A sum of squares for the Hubbard model on a star with three arms

The operator cᵢσ removes an electron of spin σ, with nᵢσ = c†ᵢσcᵢσ and nᵢ = nᵢ↑ + nᵢ↓. Summing over both spins, over all sites and over the bonds 1–2, 1–3, 1–4, H = −Σ t(c†ᵢσcⱼσ + h.c.) + Σ U nᵢ↑nᵢ↓. There are N particles. Enclose the lowest eigenvalue E₀ for
  (a) t = 3; U = 2; N = 4
  (b) t = 1; U = 4; N = 5

Bounds are rounded outwards (lower ones down, upper ones up). Unless stated otherwise, percentages come from the rounded numbers as printed.

(a) The aim is to write the energy as a constant plus squares A†A, whose means cannot be negative. H is unchanged by complex conjugation, ↑ ↔ ↓ and the site permutations (2 3 4) and (2 3). Average the ground state over the group that these generate, and write ≃ between operators that then have equal means. Then H ≃ −36c†₁↑c₂↑ + 2n₁↑n₁↓ + 6n₂↑n₂↓. Take
  A₁ = 9c₁↑ − 5c₂↑ − 5c₃↑ − 5c₄↑ + n₁↓c₁↑ − 4n₂↓c₂↑ + 3n₃↓c₃↑
    A₁†A₁ = 81n₁↑ + 25n₂↑ + 25n₃↑ + 25n₄↑ + 19n₁↑n₁↓ + 56n₂↑n₂↓ − 21n₃↑n₃↓ − (45c†₁↑c₂↑ + 45c†₁↑c₃↑ + 45c†₁↑c₄↑ − 25c†₂↑c₃↑ − 25c†₂↑c₄↑ − 25c†₃↑c₄↑ + 5n₁↓c†₁↑c₂↑ + 5n₁↓c†₁↑c₃↑ + 5n₁↓c†₁↑c₄↑ + 36n₂↓c†₁↑c₂↑ − 20n₂↓c†₂↑c₃↑ − 20n₂↓c†₂↑c₄↑ − 27n₃↓c†₁↑c₃↑ + 15n₃↓c†₂↑c₃↑ + 15n₃↓c†₃↑c₄↑ + 4n₁↓n₂↓c†₁↑c₂↑ − 3n₁↓n₃↓c†₁↑c₃↑ + 12n₂↓n₃↓c†₂↑c₃↑ + h.c.) ≃ 81n₁↑ + 75n₂↑ − 270c†₁↑c₂↑ + 150c†₂↑c₃↑ + 19n₁↑n₁↓ + 35n₂↑n₂↓ − 30n₁↑c†₁↓c₂↓ − 18n₂↑c†₁↓c₂↓ + 20n₂↑c†₂↓c₃↓ − 2n₁↑n₂↑c†₁↓c₂↓ − 24n₂↑n₃↑c†₂↓c₃↓
  A₂ = 9c†₁↑ + 9c†₂↑ + 4c†₃↑ + 3c†₄↑ − n₁↓c†₁↑ − 4n₂↓c†₂↑ + 3n₄↓c†₄↑
    A₂†A₂ = 187 − 81n₁↑ − 17n₁↓ − 81n₂↑ − 56n₂↓ − 16n₃↑ − 9n₄↑ + 27n₄↓ + 17n₁↑n₁↓ + 56n₂↑n₂↓ − 27n₄↑n₄↓ − (81c†₁↑c₂↑ + 36c†₁↑c₃↑ + 27c†₁↑c₄↑ + 36c†₂↑c₃↑ + 27c†₂↑c₄↑ + 12c†₃↑c₄↑ − 9n₁↓c†₁↑c₂↑ − 4n₁↓c†₁↑c₃↑ − 3n₁↓c†₁↑c₄↑ − 36n₂↓c†₁↑c₂↑ − 16n₂↓c†₂↑c₃↑ − 12n₂↓c†₂↑c₄↑ + 27n₄↓c†₁↑c₄↑ + 27n₄↓c†₂↑c₄↑ + 12n₄↓c†₃↑c₄↑ + 4n₁↓n₂↓c†₁↑c₂↑ − 3n₁↓n₄↓c†₁↑c₄↑ − 12n₂↓n₄↓c†₂↑c₄↑ + h.c.) ≃ 187 − 98n₁↑ − 135n₂↑ − 288c†₁↑c₂↑ − 150c†₂↑c₃↑ + 17n₁↑n₁↓ + 29n₂↑n₂↓ + 32n₁↑c†₁↓c₂↓ + 18n₂↑c†₁↓c₂↓ − 22n₂↑c†₂↓c₃↓ − 2n₁↑n₂↑c†₁↓c₂↓ + 24n₂↑n₃↑c†₂↓c₃↓
  (Σn − 4) ≃ −4 + 2n₁↑ + 6n₂↑, whose mean is 0
Let W = A₁†A₁ + A₂†A₂ + 10(Σn − 4), and compare it with the energy term by term:
operator | coefficient in W | in 16H
c†₁↑c₂↑ | −270 − 288 = −558 | −576
n₁↑n₁↓ | 19 + 17 = 36 | 32
n₂↑n₂↓ | 35 + 29 = 64 | 96
n₁↑ | 81 − 98 + 10·2 = 3 | 0
n₂↑c†₁↓c₂↓ | −18 + 18 = 0 | 0
n₂↑ | 75 − 135 + 10·6 = 0 | 0
c†₂↑c₃↑ | 150 − 150 = 0 | 0
n₁↑c†₁↓c₂↓ | −30 + 32 = 2 | 0
n₂↑c†₂↓c₃↓ | 20 − 22 = −2 | 0
n₁↑n₂↑c†₁↓c₂↓ | −2 − 2 = −4 | 0
n₂↑n₃↑c†₂↓c₃↓ | −24 + 24 = 0 | 0
1 | 187 + 10·(−4) = 147 | 0
So 16H ≃ W − 147 − 3n₁↑ − 18c†₁↑c₂↑ − 4n₁↑n₁↓ + 32n₂↑n₂↓ − 2n₁↑c†₁↓c₂↓ + 2n₂↑c†₂↓c₃↓ + 4n₁↑n₂↑c†₁↓c₂↓. As ⟨W⟩ ≥ 0 and products of n's have means in [0, 1] and the other terms in [−½, ½], E₀ ≥ (−147 − 3 − 9 − 4 − 1 − 1 − 2)/16 = −167/16 = −10.4375.

For an upper bound, fill the orthogonal orbitals (4, 3, 2, 2) and (0, 0, 1, −1) with both spins. Then γᵢⱼ = ⟨c†ᵢcⱼ⟩ for one spin is the sum of vᵢvⱼ/|v|² over the orbitals v, so γ₁₁ = 16/33, γ₂₂ = 3/11, γ₃₃ = γ₄₄ = 41/66, γ₁₂ = 4/11, γ₁₃ = γ₁₄ = 8/33. By Wick's theorem, ⟨nᵢnⱼ⟩ = γᵢᵢγⱼⱼ − γᵢⱼ², without the last term for opposite spins, so ⟨n₁↑n₁↓⟩ = 256/1089, ⟨n₂↑n₂↓⟩ = 9/121, ⟨n₃↑n₃↓⟩ = ⟨n₄↑n₄↓⟩ = 1681/4356. This gives −12·(4/11) − 24·(8/33) = −112/11 from the hopping and 2·(256/1089) + 2·(9/121) + 4·(1681/4356) = 785/363 from the interaction. So ⟨H⟩ = −2911/363 ≤ −8.0192.

Hence −10.4375 ≤ E₀ ≤ −8.0192, a gap of 24% of the energy that the trial state gains by hopping (10.182). Numerically (uncertified) E₀ ≈ −9.1256, so the lower bound has 54% of the slack. Of the unrounded lower bound's slack in the ground state, in shares rounded to add up, the squares in turn hold 10%, 12%, and the leftover terms 78%.

(b) Average as before. Then H ≃ −12c†₁↑c₂↑ + 4n₁↑n₁↓ + 12n₂↑n₂↓. Take
  A₁ = 3c₁↑ − 3c₂↑ − 3c₃↑ − 3c₄↑ + 5n₁↓c₁↑ − 2n₂↓c₂↑ − 3n₃↓c₃↑ − 2n₄↓c₄↑
    A₁†A₁ = 9n₁↑ + 9n₂↑ + 9n₃↑ + 9n₄↑ + 55n₁↑n₁↓ + 16n₂↑n₂↓ + 27n₃↑n₃↓ + 16n₄↑n₄↓ − (9c†₁↑c₂↑ + 9c†₁↑c₃↑ + 9c†₁↑c₄↑ − 9c†₂↑c₃↑ − 9c†₂↑c₄↑ − 9c†₃↑c₄↑ + 15n₁↓c†₁↑c₂↑ + 15n₁↓c†₁↑c₃↑ + 15n₁↓c†₁↑c₄↑ + 6n₂↓c†₁↑c₂↑ − 6n₂↓c†₂↑c₃↑ − 6n₂↓c†₂↑c₄↑ + 9n₃↓c†₁↑c₃↑ − 9n₃↓c†₂↑c₃↑ − 9n₃↓c†₃↑c₄↑ + 6n₄↓c†₁↑c₄↑ − 6n₄↓c†₂↑c₄↑ − 6n₄↓c†₃↑c₄↑ + 10n₁↓n₂↓c†₁↑c₂↑ + 15n₁↓n₃↓c†₁↑c₃↑ + 10n₁↓n₄↓c†₁↑c₄↑ − 6n₂↓n₃↓c†₂↑c₃↑ − 4n₂↓n₄↓c†₂↑c₄↑ − 6n₃↓n₄↓c†₃↑c₄↑ + h.c.) ≃ 9n₁↑ + 27n₂↑ − 54c†₁↑c₂↑ + 54c†₂↑c₃↑ + 55n₁↑n₁↓ + 59n₂↑n₂↓ − 90n₁↑c†₁↓c₂↓ − 42n₂↑c†₁↓c₂↓ + 84n₂↑c†₂↓c₃↓ − 70n₁↑n₂↑c†₁↓c₂↓ + 32n₂↑n₃↑c†₂↓c₃↓
  A₂ = 15c†₁↑ + 3c†₂↑ + 3c†₃↑ + 3c†₄↑ − 5n₁↓c†₁↑ + 2n₂↓c†₂↑ + 3n₃↓c†₃↑ + 2n₄↓c†₄↑
    A₂†A₂ = 252 − 225n₁↑ − 125n₁↓ − 9n₂↑ + 16n₂↓ − 9n₃↑ + 27n₃↓ − 9n₄↑ + 16n₄↓ + 125n₁↑n₁↓ − 16n₂↑n₂↓ − 27n₃↑n₃↓ − 16n₄↑n₄↓ − (45c†₁↑c₂↑ + 45c†₁↑c₃↑ + 45c†₁↑c₄↑ + 9c†₂↑c₃↑ + 9c†₂↑c₄↑ + 9c†₃↑c₄↑ − 15n₁↓c†₁↑c₂↑ − 15n₁↓c†₁↑c₃↑ − 15n₁↓c†₁↑c₄↑ + 30n₂↓c†₁↑c₂↑ + 6n₂↓c†₂↑c₃↑ + 6n₂↓c†₂↑c₄↑ + 45n₃↓c†₁↑c₃↑ + 9n₃↓c†₂↑c₃↑ + 9n₃↓c†₃↑c₄↑ + 30n₄↓c†₁↑c₄↑ + 6n₄↓c†₂↑c₄↑ + 6n₄↓c†₃↑c₄↑ − 10n₁↓n₂↓c†₁↑c₂↑ − 15n₁↓n₃↓c†₁↑c₃↑ − 10n₁↓n₄↓c†₁↑c₄↑ + 6n₂↓n₃↓c†₂↑c₃↑ + 4n₂↓n₄↓c†₂↑c₄↑ + 6n₃↓n₄↓c†₃↑c₄↑ + h.c.) ≃ 252 − 350n₁↑ + 32n₂↑ − 270c†₁↑c₂↑ − 54c†₂↑c₃↑ + 125n₁↑n₁↓ − 59n₂↑n₂↓ + 90n₁↑c†₁↓c₂↓ − 210n₂↑c†₁↓c₂↓ − 84n₂↑c†₂↓c₃↓ + 70n₁↑n₂↑c†₁↓c₂↓ − 32n₂↑n₃↑c†₂↓c₃↓
  A₃ = 2n₁↓ − 3n₂↑ (a G condition, as squares of one-body operators are called)
    A₃² = 4n₁↓ + 9n₂↑ − 12n₁↓n₂↑ ≃ 4n₁↑ + 9n₂↑ − 12n₁↑n₂↓
  A₄ = 2c†₁↑c†₃↓ + 9c†₃↑c†₃↓ (a Q condition, as squares of pairs c†c† are called)
    A₄†A₄ = 85 − 4n₁↑ − 81n₃↑ − 85n₃↓ + 4n₁↑n₃↓ + 81n₃↑n₃↓ − (18c†₁↑c₃↑ − 18n₃↓c†₁↑c₃↑ + h.c.) ≃ 85 − 4n₁↑ − 166n₂↑ − 36c†₁↑c₂↑ + 4n₁↑n₂↓ + 81n₂↑n₂↓ + 36n₂↑c†₁↓c₂↓
  (Σn − 5) ≃ −5 + 2n₁↑ + 6n₂↑, whose mean is 0
Let W = A₁†A₁ + A₂†A₂ + 2A₃² + 7A₄†A₄ + 181(Σn − 5):
operator | in W | in 48H
c†₁↑c₂↑ | −54 − 270 + 7·(−36) = −576 | −576
n₁↑n₁↓ | 55 + 125 = 180 | 192
n₂↑n₂↓ | 59 − 59 + 7·81 = 567 | 576
n₁↑ | 9 − 350 + 2·4 + 7·(−4) + 181·2 = 1 | 0
n₂↑c†₁↓c₂↓ | −42 − 210 + 7·36 = 0 | 0
n₂↑ | 27 + 32 + 2·9 + 7·(−166) + 181·6 = 1 | 0
c†₂↑c₃↑ | 54 − 54 = 0 | 0
n₁↑c†₁↓c₂↓ | −90 + 90 = 0 | 0
n₂↑c†₂↓c₃↓ | 84 − 84 = 0 | 0
n₁↑n₂↑c†₁↓c₂↓ | −70 + 70 = 0 | 0
n₂↑n₃↑c†₂↓c₃↓ | 32 − 32 = 0 | 0
n₁↑n₂↓ | 2·(−12) + 7·4 = 4 | 0
1 | 252 + 7·85 + 181·(−5) = −58 | 0
So 48H ≃ W + 58 − n₁↑ − n₂↑ + 12n₁↑n₁↓ − 4n₁↑n₂↓ + 9n₂↑n₂↓. Thus E₀ ≥ (58 − 1 − 1 − 4)/48 = 13/12 ≥ 1.0833.

For an upper bound, take the state (unnormalized; a ket lists its sites' occupations 0, ↑, ↓ or 2, and its own creation operators stand in the order of those sites, ↑ before ↓):
  |2↑20⟩ − 4|2↑↑↓⟩ + 4|2↑↓↑⟩ + |2↑02⟩ + 2|↑2↑↓⟩ − 2|↑2↓↑⟩ − 3|↑↑2↓⟩ − 3|↑↑↓2⟩ + 4|↓↑2↑⟩ + 4|↓↑↑2⟩ − |02↑2⟩ + 2|0↑22⟩ on sites 1, 2, 3 and 4, with ⟨c†₁↑c₂↑⟩ = 0, ⟨c†₁↓c₂↓⟩ = 20/97, ⟨c†₁↑c₃↑⟩ = 26/97, ⟨c†₁↓c₃↓⟩ = ⟨c†₁↓c₄↓⟩ = 23/97, ⟨c†₁↑c₄↑⟩ = 28/97, ⟨n₁↑n₁↓⟩ = 34/97, ⟨n₂↑n₂↓⟩ = 9/97, ⟨n₃↑n₃↓⟩ = 30/97, ⟨n₄↑n₄↓⟩ = 31/97
This gives −2·(20/97) − 2·(26/97) − 4·(23/97) − 2·(28/97) = −240/97 from the hopping and 4·(34/97) + 4·(9/97) + 4·(30/97) + 4·(31/97) = 416/97 from the interaction. So ⟨H⟩ = 176/97 ≤ 1.8145.

Hence 1.0833 ≤ E₀ ≤ 1.8145, a gap of 30% of the energy that the trial state gains by hopping (2.474). Numerically E₀ ≈ 1.6222, so the lower bound has 74% of the slack. The squares hold 18%, 13%, 25%, 8%, and the leftover terms 36%.